Ternary alloy on the layered tetragonal lattice: how to share the energy among clusters

The infinite layered tetragonal lattice consists of the integer points (x, y, z), with metric R² = 2x² + 2y² + 3z². Each site holds an atom X, Y or Z. An X or Y has the energy −μ, and a pair of them has V, labelled by its symmetry class and species. Z has no energy.

class | R² | example | pairs per site
1 | 2 | (0,0,0) to (1,0,0) | 2
2 | 3 | (0,0,0) to (0,0,1) | 1

Bound the ground-state energy per site, E₀, for (V₁_XX, V₁_YY, V₁_XY, V₂_XX, V₂_YY, V₂_XY, μ_X, μ_Y) = (8, 3, 7, −1, 1, −9, 10, 19), (10, 3, 5, −6, 2, 4, 15, 17) and (3, 1, 2, 1, 1, 1, 6, 4).

With θ and P the fractions of sites and of ordered pairs that hold those species, the energy per site is E = 2V₁_XX P₁_XX + 2V₁_YY P₁_YY + 4V₁_XY P₁_XY + V₂_XX P₂_XX + V₂_YY P₂_YY + 2V₂_XY P₂_XY − μ_X θ_X − μ_Y θ_Y. If a cluster's energy ε averages to E over its symmetry images, then E₀ ≥ min ε. Equal shares divide each coefficient by the number of such terms in the cluster. Optimized shares, from a linear program, move weight between terms that are congruent under the lattice's symmetries. Consistent marginals also allow differences of congruent products that are not in H, which average to zero too. Every bound is checked exactly on all states. The clusters need not be nested, and a site's letter also stands for its value.

sites | cluster | terms in θ_X, θ_Y, P₁_XX, P₁_YY, P₁_XY, P₂_XX, P₂_YY, P₂_XY | states up to symmetry
4 | a (0,0,0), b (1,0,0), c (0,0,1), d (1,0,1) | 4, 4, 2, 2, 4, 2, 2, 4 | 27
5 | a (0,0,−1), b (0,0,0), c (1,0,0), d (0,1,0), e (0,0,1) | 5, 5, 2, 2, 4, 2, 2, 4 | 108
6 | a (0,0,0), b (1,0,0), c (0,1,0), d (0,0,1), e (1,0,1), f (0,1,1) | 6, 6, 4, 4, 8, 3, 3, 6 | 216
8 | a (0,0,0), b (1,0,0), c (0,1,0), d (1,1,0), e (0,0,1), f (1,0,1), g (0,1,1), k (1,1,1) | 8, 8, 8, 8, 16, 4, 4, 8 | 549

The 4-site cluster can be checked by hand. The table below lists its states up to symmetry, with their sums of the terms in θ_X, θ_Y, P₁_XX, P₁_YY, P₁_XY, P₂_XX, P₂_YY, P₂_XY, and their energies.
For (8, 3, 7, −1, 1, −9, 10, 19), equal shares for (θ_X, θ_Y, P₁_XX, P₁_YY, P₁_XY, P₂_XX, P₂_YY, P₂_XY) are (−5/2, −19/4, 8, 3, 7, −1/2, 1/2, −9/2), which gives ε₁ ≥ −27/2.
For (10, 3, 5, −6, 2, 4, 15, 17), equal shares are (−15/4, −17/4, 10, 3, 5, −3, 1, 2), which gives ε₂ ≥ −21/2.
For (3, 1, 2, 1, 1, 1, 6, 4), equal shares are (−3/2, −1, 3, 1, 2, 1/2, 1/2, 1/2), which gives ε₃ ≥ −3.

abcd | sums of its terms | 4ε₁ | 4ε₂ | 2ε₃
ZZZZ | 0, 0, 0, 0, 0, 0, 0, 0 | 0 | 0 | 0
ZZZX | 1, 0, 0, 0, 0, 0, 0, 0 | −10 | −15 | −3
ZZZY | 0, 1, 0, 0, 0, 0, 0, 0 | −19 | −17 | −2
ZZXX | 2, 0, 1, 0, 0, 0, 0, 0 | 12 | 10 | 0
ZZXY | 1, 1, 0, 0, 1, 0, 0, 0 | −1 | −12 | −1
ZZYY | 0, 2, 0, 1, 0, 0, 0, 0 | −26 | −22 | −2
ZXZX | 2, 0, 0, 0, 0, 1, 0, 0 | −22 | −42 | −5
ZXZY | 1, 1, 0, 0, 0, 0, 0, 1 | −47 | −24 | −4
ZXXZ | 2, 0, 0, 0, 0, 0, 0, 0 | −20 | −30 | −6
ZXXX | 3, 0, 1, 0, 0, 1, 0, 0 | 0 | −17 | −2
ZXXY | 2, 1, 0, 0, 1, 0, 0, 1 | −29 | −19 | −3
ZXYZ | 1, 1, 0, 0, 0, 0, 0, 0 | −29 | −32 | −5
ZXYX | 2, 1, 0, 0, 1, 1, 0, 0 | −13 | −39 | −3
ZXYY | 1, 2, 0, 1, 0, 0, 0, 1 | −54 | −29 | −4
ZYZY | 0, 2, 0, 0, 0, 0, 1, 0 | −36 | −30 | −3
ZYXX | 2, 1, 1, 0, 0, 0, 0, 1 | −25 | 1 | −1
ZYXY | 1, 2, 0, 0, 1, 0, 1, 0 | −18 | −25 | −2
ZYYZ | 0, 2, 0, 0, 0, 0, 0, 0 | −38 | −34 | −4
ZYYX | 1, 2, 0, 0, 1, 0, 0, 1 | −38 | −21 | −2
ZYYY | 0, 3, 0, 1, 0, 0, 1, 0 | −43 | −35 | −3
XXXX | 4, 0, 2, 0, 0, 2, 0, 0 | 20 | −4 | 2
XXXY | 3, 1, 1, 0, 1, 1, 0, 1 | −9 | −6 | 1
XXYY | 2, 2, 1, 1, 0, 0, 0, 2 | −50 | 4 | 0
XYXY | 2, 2, 0, 0, 2, 1, 1, 0 | −2 | −32 | 0
XYYX | 2, 2, 0, 0, 2, 0, 0, 2 | −38 | −8 | 0
XYYY | 1, 3, 0, 1, 1, 0, 1, 1 | −43 | −22 | −1
YYYY | 0, 4, 0, 2, 0, 0, 2, 0 | −48 | −36 | −2

For (8, 3, 7, −1, 1, −9, 10, 19), take species X where 2x + 2y + z ≡ 0 mod 4; species Z for 2; otherwise species Y (4-site cell). Its moments (θ_X, θ_Y, P₁_XX, P₁_YY, P₁_XY, P₂_XX, P₂_YY, P₂_XY) are (1/4, 1/2, 0, 1/2, 0, 0, 0, 1/4), so E₀ ≤ −27/2. The table gives a lowest state of each cluster under equal shares, and its lower bounds. Gaps, in brackets, are relative to the ordering energy (a uniformly random configuration’s energy minus this one’s), −55/9 + 27/2 = 133/18. An entry “same” repeats the bound to its left.

sites | lowest state | equal | optimized | marginals
4 | ZXYY | −27/2 | same | same
5 | YXZZY | −93/5 (69%) | −41/3 (2.3%) | −27/2
6 | ZXXYYY | −95/6 (32%) | −27/2 | same
8 | ZXXZYYYY | −27/2 | same | same

So E₀ = −27/2. On 5 sites equal shares pick YXZZY, which, averaged over the cluster's symmetries, gives ⟨cʸ⟩ = 0 but ⟨aʸ⟩ = 1 (aˣ is 1 if a holds X, and otherwise 0), although these are congruent. On 5 sites optimized shares still allow ZZXXZ (1/3), XYYYX (1/3) and YXZZY (1/3), which give ⟨aˣcʸ⟩ = 1/3 but ⟨aʸcˣ⟩ = 0.

For (10, 3, 5, −6, 2, 4, 15, 17), take species X where x + y ≡ 0 mod 2; otherwise species Z (2-site cell). Its moments are (1/2, 0, 0, 0, 0, 1/2, 0, 0), so E₀ ≤ −21/2. Gaps, in brackets, are relative to the ordering energy, −46/9 + 21/2 = 97/18.

sites | lowest state | equal | optimized | marginals
4 | ZXZX | −21/2 | same | same
5 | XXZZX | −15 (84%) | −32/3 (3.1%) | −21/2
6 | ZXXZXX | −14 (65%) | −21/2 | same
8 | ZXXZZXXZ | −21/2 | same | same

So E₀ = −21/2. On 5 sites equal shares pick XXZZX, which gives ⟨cˣ⟩ = 0 but ⟨aˣ⟩ = 1.

For (3, 1, 2, 1, 1, 1, 6, 4), take species X where x + y + z ≡ 0 mod 2; otherwise species Z (2-site cell). Its moments are (1/2, 0, 0, 0, 0, 0, 0, 0), so E₀ ≤ −3. Gaps, in brackets, are relative to the ordering energy, −10/9 + 3 = 17/9. Consistent marginals gain nothing over optimized shares on these clusters.

sites | lowest state | equal | optimized
4 | ZXXZ | −3 | same
5 | XZXXX | −24/5 (95%) | −3
6 | ZXXZXX | −10/3 (18%) | −3
8 | ZXXZXZZX | −3 | same

So E₀ = −3. On 5 sites equal shares pick XZXXX, which gives ⟨bˣ⟩ = 0 but ⟨aˣ⟩ = 1.

The linear programs for the two largest clusters took 0.1 s on 6 sites and 0.2 s on 8 sites.